Onsager's bound for 120 ions in an anisotropic harmonic trap

120 classical point ions move in three dimensions, each of charge q = 1. A pair at distance r has the energy qq′/r, and the trap gives each particle (x² + y² + 16z²)/2. Enclose the lowest energy E₀.

Bounds are rounded outwards (lower ones down, upper ones up), and the balanced spring constants down. Gaps come from the printed bounds.

Onsager's idea is to smear each charge over a ball of radius a. By Newton's theorem that can only lower the repulsions, and it adds the self-energy 3q²/(5a). The result is a charged fluid, whose energy is convex in its density, so it can't lie below the fluid's equilibrium.

The fluid. A uniform ellipsoid with charge Q = 120 cancels the trap if its semi-axes have the product 3Q/18 = 20 and its depolarizing factors are 1/18, 1/18 and 8/9. The semi-axes X, Y, Z = 6.35867, 6.35867, 0.49465 balance spring constants of 0.99999, 0.99999, 15.99998, just below the true ones, which keeps the bound valid. Its energy is 0.9Q² R_F(X², Y², Z²) = 12960 × 0.2354996 ≈ 3052.07, with Carlson's elliptic integral.

Smearing also raises a particle's trap energy by (9/5)qa². The two costs are least at a³ = (1/6)q, when the ball has the fluid's density, and then total 0.9q²/a. So a = 0.5503, and with the unrounded a each particle costs 1.63541. Subtracting 196.25 gives E₀ ≥ 2855.82.

The best of 300 numerical descents gives 2855.82 ≤ E₀ ≤ 2863.48. Smearing adds 7.268 to each of its second moments Σqx², which the table compares with the fluid's.
axis | fluid's edge | farthest particle | fluid's moment | crystal's | smeared crystal's
x | 6.36 | 5.53 | 970.4 | 953.8 | 961.1
y | 6.36 | 5.52 | 970.4 | 955.1 | 962.4
z | 0.49 | 0.00 | 5.872 | 0 | 7.268

Overlapping balls account for 3.8% of the gap (uncertified, from unrounded values): 238 pairs within 1.10, the closest at 0.85. The rest is the smeared crystal's energy above the fluid's. Relative to the correlation energy, 188.6, by which the crystal undercuts the 3052.07 of the fluid, the gap is 4.1%. Other shapes, each at its best size, do no better:
smearing | lower bound | gap
hollow spheres | 2846.0 | 9.3%
Gaussian clouds | 2849.1 | 7.6%

By the virial theorem the trap holds a third of E₀, so in any ground state its energy is between 951.94 and 954.50.